⁹⁵Rh in the f5/2–p3/2–p1/2–g9/2 shell model with a Gaussian force

⁹⁵Rh is modelled as 17 protons outside an inert ⁷⁸Ni core, in the finite basis of the orbits 0f5/2, 1p3/2, 1p1/2 and 0g9/2 at ε = 0, 1.1, 2.5 and 4 MeV. They interact only through the force v exp(−r₁₂²/b²), for oscillator orbitals of length b, with v = −24 MeV in spin singlets and 0 MeV in triplets. Bound the ground-state energy E, the lowest of 2,293 levels.

Bounds are rounded outwards (lower ones down, upper ones up). Gaps come from the printed numbers.

Some diagonal elements of the interaction V, in MeV:
p3/2–p3/2, J = 0, 2: −1.47, −0.47
p3/2–p1/2, J = 1, 2: 0, −0.94
p3/2–g9/2, J = 3…6: −0.77, −0.12, −0.30, 0
p1/2–p1/2, J = 0: −0.74
p1/2–g9/2, J = 4, 5: −0.04, −0.45
g9/2–g9/2, J = 0, 2, 4, 6, 8: −1.33, −0.65, −0.33, −0.20, −0.15
Between J = 0 pairs in f5/2, p3/2, p1/2, g9/2, V ≈ [−1.19, −0.46, −0.32, −1.11; −0.46, −1.47, −1.04, −0.55; −0.32, −1.04, −0.74, −0.39; −1.11, −0.55, −0.39, −1.33].

Average over all determinants of (f5/2)⁶ (p3/2)⁴ (p1/2)² (g9/2)⁵. Pair counts times means of the unrounded V are 15·(−0.360) for f5/2–f5/2, 24·(−0.310) for f5/2–p3/2, 12·(−0.284) for f5/2–p1/2, 30·(−0.366) for f5/2–g9/2, 6·(−0.636) for p3/2–p3/2, 8·(−0.585) for p3/2–p1/2, 20·(−0.244) for p3/2–g9/2, 1·(−0.737) for p1/2–p1/2, 10·(−0.266) for p1/2–g9/2 and 10·(−0.281) for g9/2–g9/2. With Σε = 29.4, this centroid gives E ≤ −17.41.

H is the sum over 136 pairs of V + (ε₁ + ε₂)/16, whose lowest eigenvalues are at least −2.945 (J = 0⁺), −1.605 (J = 2⁺), −1.223 (J = 0⁺) and −0.888 (J = 7⁻). So E ≥ 136·(−2.945) ≥ −400.52. By Sasaki's bound one pair state holds at most (17 − 1)/2 = 8 pairs, so filling the multiplets gives E ≥ 8·(−2.945) + 40·(−1.605) + 8·(−1.223) + 80·(−0.888) ≥ −168.59.

Minimizing ⟨H⟩ over two-body density matrices that obey necessary conditions gives a lower bound. Coupled to good angular momentum, the matrix has 65 entries. D, Q and G require ⟨O†O⟩ ≥ 0 for O = aa, a†a† and a†a, and T1 and T2 require ⟨O†O + OO†⟩ ≥ 0 for a†a†a† and a†a†a, in blocks labelled by the rank and parity of O. Where a row's optimum clearly violates a block not yet imposed, one is named.
conditions | blocks, largest size | E ≥ | gap | violated eigenvalue | time
D | 13, 6 | −400.42 | 27857% | G(1⁺): −21 | 20 ms
DQ | 26, 6 | −36.02 | 1258% | G(1⁺): −1.0 | 40 ms
DG | 29, 9 | −19.93 | 84% | Q(0⁺): −0.064 | 80 ms
DQG | 42, 9 | −19.58 | 58% | T2(3/2⁺): −0.29 | 70 ms
+T1 | 63, 16 | −19.57 | 58% | T2(3/2⁺): −0.034 | 0.2 s
+T2 | 88, 50 | −19.52 | 54% | – | 1 s
From above, Hartree–Fock (0.2 s) gives −17.97 and diagonalization in the better parity sector (1,129 states, 0.2 s) gives −18.78. So −19.52 ≤ E ≤ −18.78 MeV, with the lower bound from the +T2 row, whose own certificate isn't printed. Gaps to that upper bound are shares of 1.37 MeV, the trial state's gain below the centroid.

In the trial state, the DQG certificate's squares make up its gap of 0.80 MeV (G 94%, Q 6%). Of its 16 G blocks, these matter most. Listed, from unrounded values, are the lowest eigenvalue at the DQ optimum, the MeV lost if the block is dropped, its squares' value in the trial state, and the main transitions in its leading square.
block | eigenvalue | loss | value | transitions
(1⁺) | −1.04 | 0.20 | 0.28 | 34% p3/2→p3/2, 20% f5/2→p3/2, 16% p3/2→f5/2
(2⁻) | −0.51 | 0.10 | 0.04 | 98% g9/2→f5/2
(4⁻) | −0.79 | 0.029 | 0.02 | 34% g9/2→p3/2, 33% g9/2→f5/2, 31% g9/2→p1/2
(3⁻) | −0.65 | 0.028 | 0.02 | 57% g9/2→p3/2, 41% g9/2→f5/2
(3⁺) | −1.04 | 0.027 | 0.21 | 35% f5/2→f5/2, 27% p1/2→f5/2, 17% f5/2→p1/2
(5⁻) | −0.79 | 0.011 | 0.01 | 59% g9/2→f5/2, 21% g9/2→p3/2, 18% g9/2→p1/2

The orbits' occupations (uncertified), and the number of pairs in the fullest J = 0 state, with I the total spin:
optimum | f5/2 | p3/2 | p1/2 | g9/2 | pairs | ⟨I²⟩
DQ | 5.43 | 3.43 | 1.60 | 6.54 | 10.44 | −278.9
DQG | 5.94 | 3.97 | 1.97 | 5.12 | 1.85 | 0.1
+T1 | 5.94 | 3.96 | 1.97 | 5.13 | 1.85 | 0.04
+T2 | 5.94 | 3.97 | 1.97 | 5.12 | 1.86 | 0.1
Hartree–Fock | 6.00 | 4.00 | 2.00 | 5.00 | 1.00 | 22.0
diagonalization | 5.96 | 3.98 | 1.98 | 5.09 | 1.34 | 24.8
The +T2 optimum is still no state, as an odd number of nucleons has ⟨I²⟩ ≥ 3/4.

The lowest level of each of these spins, with the same H, has these two lower bounds and upper bound:
I | DQG | +T2 | E ≤
1/2 | −19.58 | −19.51 | −17.70
3/2 | −19.55 | −19.47 | −17.84
5/2 | −19.49 | −19.40 | −18.07
7/2 | −19.41 | −19.29 | −18.34
9/2 | −19.31 | −19.15 | −18.78
11/2 | −19.18 | −18.97 | −17.92
13/2 | −19.03 | −18.77 | −17.99
These figures can't order I = 1/2, 3/2, 5/2, 7/2 or 11/2 against I = 9/2. Above the I = 9/2 level, I = 13/2 lies at 0.01 to 1.16 MeV.